Two electrons in H₅³⁺, with neighbouring nuclei 0.4 bohr apart

Nuclei of charges 1, 1, 1, 1 and 1 are fixed in that order on a line, 0.4 bohr apart. In atomic units and in the continuum, an electron has h = −∇²/2 − Σ Zₖ/rₖ. Bound the lowest level E of H = h₁ + h₂ + 1/r₁₂.

Final and intermediate bounds are rounded outwards (lower ones down, upper ones up). Gaps come from the printed bounds.

1. The united atom. Sharing the kinetic energy and the repulsion as 1/5, 1/5, 1/5, 1/5, 1/5 makes H an average of ions of charge 5. Their bare ground state has ⟨r₁₂⟩ = 7/16, so Bazley's projection gives E ≥ −25 + min(16/7, 75/8) = −159/7 ≥ −22.72.

2. The two lowest levels e₁ and e₂ of h. With K = (κ² − ∇²)/2, each 1/rₖ is K/κ on e^(−κrₖ) and at most K/(2κ) on its K-orthogonal complement (Coulomb Sturmians). In K's inner product their normalized overlap is S = (1 + κd)e^(−κd) at distance d. So h's nth level is at least −κ²/2 if Σ Zₖ + λₙ ≤ 2κ, where λₙ is the nth largest eigenvalue of SₖₗZₗ.
At κ = 3.65, S is at most 0.5714 (d = 0.4), 0.2115 (d = 0.8), 0.0674 (d = 1.2) and 0.0199 (d = 1.6), and λ₁ is at most the largest row sum with the weights 0.62, 0.9, 1, 0.9, 0.62:
nuclei 1 and 5: 1 + (0.9·0.5714 + 0.2115 + 0.9·0.0674 + 0.62·0.0199)/0.62 ≤ 2.289
nuclei 2 and 4: 1 + (1.62·0.5714 + 0.9·0.2115 + 0.62·0.0674)/0.9 ≤ 2.287
nucleus 3: 1 + 1.8·0.5714 + 1.24·0.2115 ≤ 2.291
As 5 + 2.291 ≤ 2·3.65, e₁ ≥ −3.65²/2 ≥ −6.67.
At κ = 3.32, S, rounded up by less than 0.001, is 0.617, 0.257, 0.093 and 0.032, and by interlacing λ₂ is at most the largest absolute row sum after subtracting 0.256 from every S:
nuclei 1 and 5: 0.744 + 0.361 + 0.001 + 0.164 + 0.225 = 1.495
nuclei 2 and 4: 0.744 + 2·0.361 + 0.001 + 0.164 = 1.631
nucleus 3: 0.744 + 2·0.361 + 2·0.001 = 1.468
As 5 + 1.631 ≤ 2·3.32, e₂ ≥ −5.52. Without repulsion, E ≥ −2·6.67 = −13.34.

3. Projecting on the unknown orbital. With Δ = e₂ − e₁, the dipole sum rule limits each coordinate's variance in h's ground state to 1/(2Δ), so ⟨r₁₂⟩ ≤ √(3/Δ) for two electrons in it. Bazley's bound 2e₁ + min(√(Δ/3), Δ) rises with both levels, so their lower bounds may stand in.
E ≥ −2·6.67 + min(√(1.15/3), 1.15) ≥ −12.73.

4. A trial state. Put both electrons in (1 + s)e^(−s) at nucleus 3, with s = 3.1r. Its kinetic energy is (3/14)·3.1², its self-repulsion is (5373/12544)·3.1, and its potential is 3.1·v(s), with v = 1/s − (1/s + 19/14 + 5s/7 + s²/7)e^(−2s).
Charge 1 at the centre: v = 9/14.
Charge 2 at distance 0.4: s = 1.24 and v ≥ 0.53269.
Charge 2 at distance 0.8: s = 2.48 and v ≥ 0.37229.
So E ≤ (3/7)·3.1² − 6.2·(9/14 + 2·0.53269 + 2·0.37229) + (5373/12544)·3.1 ≤ −9.76.

Result: −12.73 ≤ E ≤ −9.76. Relative to the trial state's total binding, 9.76, the gaps are 133% (united atom), 36.7% (no repulsion) and 30.4% (sum rule). A Gaussian basis gives e₁ ≈ −5.80 and e₂ ≈ −3.62 (uncertified), with which step 3 would give −10.75.

Second case. Nuclei of charges 1, 1, 1, 1 and 1 are fixed in that order on a line, 0.6 bohr apart.

1. The united atom. Sharing the kinetic energy and the repulsion as 1/5, 1/5, 1/5, 1/5, 1/5 makes H an average of ions of charge 5. Their bare ground state has ⟨r₁₂⟩ = 7/16, so Bazley's projection gives E ≥ −25 + min(16/7, 75/8) = −159/7 ≥ −22.715.

2. The two lowest levels e₁ and e₂ of h.
At κ = 3.41, S is at most 0.3937 (d = 0.6), 0.0851 (d = 1.2), 0.0155 (d = 1.8) and 0.0026 (d = 2.4), and λ₁ is at most the largest row sum with the weights 0.57, 0.88, 1, 0.88, 0.57:
nuclei 1 and 5: 1 + (0.88·0.3937 + 0.0851 + 0.88·0.0155 + 0.57·0.0026)/0.57 ≤ 1.784
nuclei 2 and 4: 1 + (1.57·0.3937 + 0.88·0.0851 + 0.57·0.0155)/0.88 ≤ 1.798
nucleus 3: 1 + 1.76·0.3937 + 1.14·0.0851 ≤ 1.790
As 5 + 1.798 ≤ 2·3.41, e₁ ≥ −3.41²/2 ≥ −5.815.
At κ = 3.31, S, rounded up by less than 0.001, is 0.410, 0.094, 0.018 and 0.004, and by interlacing λ₂ is at most the largest absolute row sum after subtracting 0.093 from every S:
nuclei 1 and 5: 0.907 + 0.317 + 0.001 + 0.076 + 0.09 = 1.391
nuclei 2 and 4: 0.907 + 2·0.317 + 0.001 + 0.076 = 1.618
nucleus 3: 0.907 + 2·0.317 + 2·0.001 = 1.543
As 5 + 1.618 ≤ 2·3.31, e₂ ≥ −5.479. Without repulsion, E ≥ −2·5.815 = −11.63.

3. Projecting on the unknown orbital.
E ≥ −2·5.815 + min(√(0.336/3), 0.336) ≥ −11.296.

4. A trial state. Put both electrons in (1 + s)e^(−s) at nucleus 3, with s = 2.5r. Its kinetic energy is (3/14)·2.5², its self-repulsion is (5373/12544)·2.5, and its potential is 2.5·v(s), with v = 1/s − (1/s + 19/14 + 5s/7 + s²/7)e^(−2s).
Charge 1 at the centre: v = 9/14.
Charge 2 at distance 0.6: s = 1.5 and v ≥ 0.49656.
Charge 2 at distance 1.2: s = 3 and v ≥ 0.32064.
So E ≤ (3/7)·2.5² − 5·(9/14 + 2·0.49656 + 2·0.32064) + (5373/12544)·2.5 ≤ −7.636.

Result: −11.296 ≤ E ≤ −7.636. Relative to the trial state's total binding, 7.636, the gaps are 197% (united atom), 52.3% (no repulsion) and 47.9% (sum rule). A Gaussian basis gives e₁ ≈ −4.604 and e₂ ≈ −3.318 (uncertified), with which step 3 would give −8.553.

Third case. Nuclei of charges 1, 1, 1, 1 and 1 are fixed in that order on a line, 0.8 bohr apart.

1. The united atom. As in the last case.

2. The two lowest levels e₁ and e₂ of h.
At κ = 3.26, S is at most 0.2659 (d = 0.8), 0.0338 (d = 1.6), 0.0036 (d = 2.4) and 0.0004 (d = 3.2), and λ₁ is at most the largest row sum with the weights 0.54, 0.88, 1, 0.88, 0.54:
nuclei 1 and 5: 1 + (0.88·0.2659 + 0.0338 + 0.88·0.0036 + 0.54·0.0004)/0.54 ≤ 1.503
nuclei 2 and 4: 1 + (1.54·0.2659 + 0.88·0.0338 + 0.54·0.0036)/0.88 ≤ 1.502
nucleus 3: 1 + 1.76·0.2659 + 1.08·0.0338 ≤ 1.505
As 5 + 1.505 ≤ 2·3.26, e₁ ≥ −3.26²/2 ≥ −5.314.
At κ = 3.24, S, rounded up by less than 0.001, is 0.269, 0.035, 0.004 and 0.001, and by interlacing λ₂ is at most the largest absolute row sum after subtracting 0.034 from every S:
nuclei 1 and 5: 0.966 + 0.235 + 0.001 + 0.031 + 0.034 = 1.267
nuclei 2 and 4: 0.966 + 2·0.235 + 0.001 + 0.031 = 1.468
nucleus 3: 0.966 + 2·0.235 + 2·0.001 = 1.438
As 5 + 1.468 ≤ 2·3.24, e₂ ≥ −5.249. Without repulsion, E ≥ −2·5.314 = −10.628.

3. Projecting on the unknown orbital.
E ≥ −2·5.314 + min(√(0.065/3), 0.065) = −10.563.

4. A trial state. Put both electrons in (1 + s)e^(−s) at nucleus 3, with s = 2.2r. Its kinetic energy is (3/14)·2.2², its self-repulsion is (5373/12544)·2.2, and its potential is 2.2·v(s), with v = 1/s − (1/s + 19/14 + 5s/7 + s²/7)e^(−2s).
Charge 1 at the centre: v = 9/14.
Charge 2 at distance 0.8: s = 1.76 and v ≥ 0.46088.
Charge 2 at distance 1.6: s = 3.52 and v ≥ 0.27889.
So E ≤ (3/7)·2.2² − 4.4·(9/14 + 2·0.46088 + 2·0.27889) + (5373/12544)·2.2 ≤ −6.321.

Result: −10.563 ≤ E ≤ −6.321. Relative to the trial state's total binding, 6.321, the gaps are 259% (united atom), 68.1% (no repulsion) and 67.1% (sum rule). A Gaussian basis gives e₁ ≈ −3.852 and e₂ ≈ −2.994 (uncertified), with which step 3 would give −7.169.